Ground-state phase diagram of the hard-core lattice gas on the simple cubic lattice

The infinite simple cubic lattice consists of the integer points (x, y, z), with metric R² = x² + y² + z². Each site has an occupation n = 0 or 1, and H = Σ V nᵢnⱼ − Σ μ nᵢ, counting each pair once, with couplings labelled by symmetry class. No two particles may form a pair of class 1 or 2.

class | R² | example | pairs per site
1 | 1 | (0,0,0) to (1,0,0) | 3
2 | 2 | (0,0,0) to (1,1,0) | 6
3 | 3 | (0,0,0) to (1,1,1) | 4
4 | 4 | (0,0,0) to (2,0,0) | 3

Bound the ground-state energy per site, E₀, for all real V₃, V₄ and μ.

With spatial averages θ = ⟨n⟩ and P = ⟨nᵢnⱼ⟩, the energy per site is E = −μθ + 4V₃P₃ + 3V₄P₄. An inequality that holds in every state of a small cluster can be averaged over all the cluster's symmetry images. That makes it a linear constraint on these moments in any configuration, periodic or not. Below, a, b, c, … are the values on a cluster's sites, in order, and brackets give the classes of their pairs.

On the pair a (0,0,0), b (2,0,0) [in class 4], L₁ = ⟨b(1−a)⟩ = θ − P₄ ≥ 0.
On the triangle a (0,0,0), b (2,0,0), c (1,1,1) [ac, bc in class 3; ab in 4], the integer N = a+b−c has ⟨N⟩ = θ and ⟨N²⟩ = 3θ − 4P₃ + 2P₄, so N(N−1) ≥ 0 gives L₂ = θ − 2P₃ + P₄ ≥ 0.
On the cube a (0,0,0), b (1,0,0), c (0,1,0), d (1,1,0), e (0,0,1), f (1,0,1), g (0,1,1), k (1,1,1) [ab, ac, ad, ae, af, ag, bc, bd, be, bf, bk, cd, ce, cg, ck, df, dg, dk, ef, eg, ek, fg, fk, gk excluded; ak, bg, cf, de in 3], N = a+b+c+d+e+f+g+k has ⟨N⟩ = 8θ and ⟨N²⟩ = 8θ + 8P₃, so (N−1)(N−2) ≥ 0 gives L₃ = 1 − 8θ + 4P₃ ≥ 0.
On a (0,0,−1), b (1,0,−1), c (0,1,−1), d (1,1,−1), e (0,−1,0), f (1,−1,0), g (−1,0,0), k (0,0,0), l (1,0,0), m (2,0,0), o (−1,1,0), p (0,1,0), r (1,1,0), s (2,1,0), t (0,2,0), u (1,2,0), v (0,0,1), w (1,0,1), β (0,1,1), γ (1,1,1), add these lines, whose means follow the arrows:
  −(k + l + p + r) − 2(a + b + c + d + v + w + β + γ) → −20θ
  −(af + ao + ar + be + bp + bs + cg + cl + cu + dk + dm + dt + ew + fv + gβ + kγ + lβ + mγ + ov + pw + rv + sw + tγ + uβ) → −24P₃
  5(av + bw + cβ + dγ) + ep + fr + gl + km + kt + lu + or + ps → 28P₄
  4(aw + aβ + bv + bγ + cv + cγ + dw + dβ) + em + eo + fg + fs + gt + mu + ou + st − (am + at + bg + bu + ce + cs + df + do + eβ + fγ + gw + mv + oγ + sβ + tv + uw) − 3(er + fp + gr + ks + ku + lo + lt + mp) → 0, in a further class 5, with R² = 5
  4(aγ + bβ + cw + dv) − (as + au + bo + bt + cf + cm + de + dg + eγ + fβ + gγ + mβ + ow + sv + tw + uv) → 0, in a further class 6, with R² = 6
Over 479 allowed states the least sum is −4, so L₄ = 1 − 5θ − 6P₃ + 7P₄ ≥ 0.
On the sites of L₄, add:
  −5(a + b + c + d + v + w + β + γ) → −40θ
  −(ar + bp + cl + dk + kγ + lβ + pw + rv) → −8P₃
  6(av + bw + cβ + dγ) → 24P₄
  6(aw + aβ + bv + bγ + cv + cγ + dw + dβ) − 6(er + fp + gr + ks + ku + lo + lt + mp) → 0, in class 5
  4(aγ + bβ + cw + dv) − (as + au + bo + bt + cf + cm + de + dg + eγ + fβ + gγ + mβ + ow + sv + tw + uv) → 0, in class 6
Over 479 allowed states the least sum is −6, so L₅ = 3 − 20θ − 4P₃ + 12P₄ ≥ 0.
On a cluster of 24 sites, optimized weights (not listed), checked on all 2,610 allowed states, give L₆ = 17 − 102θ − 68P₃ + 114P₄ ≥ 0.
On a cluster of 25 sites, optimized weights (not listed), checked on all 1,723 allowed states, give L₇ = 1 − 9θ + 8P₃ + 4P₄ ≥ 0.

These, with the obvious P₃ ≥ 0 and P₄ ≥ 0, enclose a polytope with 8 vertices. As E is linear, its least value at a vertex bounds E₀ from below.

vertex | k with Lₖ = 0 | θ | P₃ | P₄ | E
I | 1, 2 | 0 | 0 | 0 | 0
II | 1, 2, 3, 4, 5 | 1/4 | 1/4 | 1/4 | (4V₃ + 3V₄ − μ)/4
III | 3, 5, 6, 7 | 1/7 | 1/28 | 0 | (V₃ − μ)/7
IV | 1, 3 | 1/8 | 0 | 1/8 | (3V₄ − μ)/8
V | 7 | 1/9 | 0 | 0 | −μ/9
VI | 2, 4, 6 | 1/8 | 1/16 | 0 | (2V₃ − μ)/8
VII | 3, 7 | 1/8 | 0 | 1/32 | (3V₄ − 4μ)/32
VIII | 4, 5, 6 | 59/368 | 2/23 | 17/368 | (128V₃ + 51V₄ − 59μ)/368

Periodic structures realize these:
I: the empty lattice.
II: particles only at (0,0,0), with periods (1,1,1), (1,−1,1), (−1,1,1) (4-site cell, space group Im-3m).
III: particles only where 3x + y + 2z ≡ 0 mod 7 (7-site cell, space group R-3).
IV: particles only at (0,0,0), with periods (2,0,0), (0,2,0), (0,0,2) (8-site cell, space group Pm-3m).
V: particles only where 4x − y − 2z ≡ 0 mod 9 (9-site cell, space group R-3).
VI: particles only at (0,0,0), (1,1,1), with periods (2,2,0), (2,0,2), (0,2,2) (16-site cell, space group Fd-3m).
VII: particles only at (0,0,0), (2,0,0), (1,2,0), (3,2,1), (3,0,2), (1,1,2), (1,3,2), (3,2,3), with periods (4,0,0), (0,4,0), (0,0,4) (64-site cell, space group Pm-3n).

No structure was found for VIII, so the bounds do not meet everywhere. At μ = 762, V₃ = −117, V₄ = 266, for example, VIII and III give −126 ≤ E₀ ≤ −879/7, a gap of 0.33% of the range of the realized vertices' energies, −879/7 to 9/2. A realized vertex is a ground state wherever no adjacent vertex (in brackets) is lower:
I: 4V₃ + 3V₄ ≥ μ (II), 3V₄ ≥ μ (IV), μ ≤ 0 (V), 2V₃ ≥ μ (VI).
II: μ ≥ 4V₃ + 3V₄ (I), μ ≥ 8V₃ + 7V₄ (III), μ ≥ 8V₃ + 3V₄ (IV), μ ≥ 6V₃ + 6V₄ (VI), 11μ ≥ 80V₃ + 75V₄ (VIII).
III: 8V₃ + 7V₄ ≥ μ (II), 2μ ≥ 9V₃ (V), 6V₃ + μ ≥ 0 (VI), 21V₄ + 4μ ≥ 32V₃ (VII), 176V₃ + 119V₄ ≥ 15μ (VIII).
IV: μ ≥ 3V₄ (I), 8V₃ + 3V₄ ≥ μ (II), V₄ ≤ 0 (VII).
V: μ ≥ 0 (I), 9V₃ ≥ 2μ (III), 27V₄ ≥ 4μ (VII).
VI: μ ≥ 2V₃ (I), 6V₃ + 6V₄ ≥ μ (II), 6V₃ + μ ≤ 0 (III), 36V₃ + 51V₄ ≥ 13μ (VIII).
VII: 32V₃ ≥ 21V₄ + 4μ (III), V₄ ≥ 0 (IV), 4μ ≥ 27V₄ (V).

The last table starts from the box in which each moment has its own range, and admits the Lₖ by cluster size. It counts the region's vertices and those that a structure realizes. The searches whose results were kept took 0.8 s, with candidate clusters and inequalities already listed.

inequalities | vertices | realized | relative volume
none | 8 | 1 | 974
up to 2 sites | 6 | 1 | 487
up to 3 sites | 5 | 1 | 244
up to 8 sites | 5 | 3 | 1.06
up to 20 sites | 7 | 5 | 1.004
up to 24 sites | 7 | 5 | 1.003
up to 25 sites | 8 | 7 | 1.000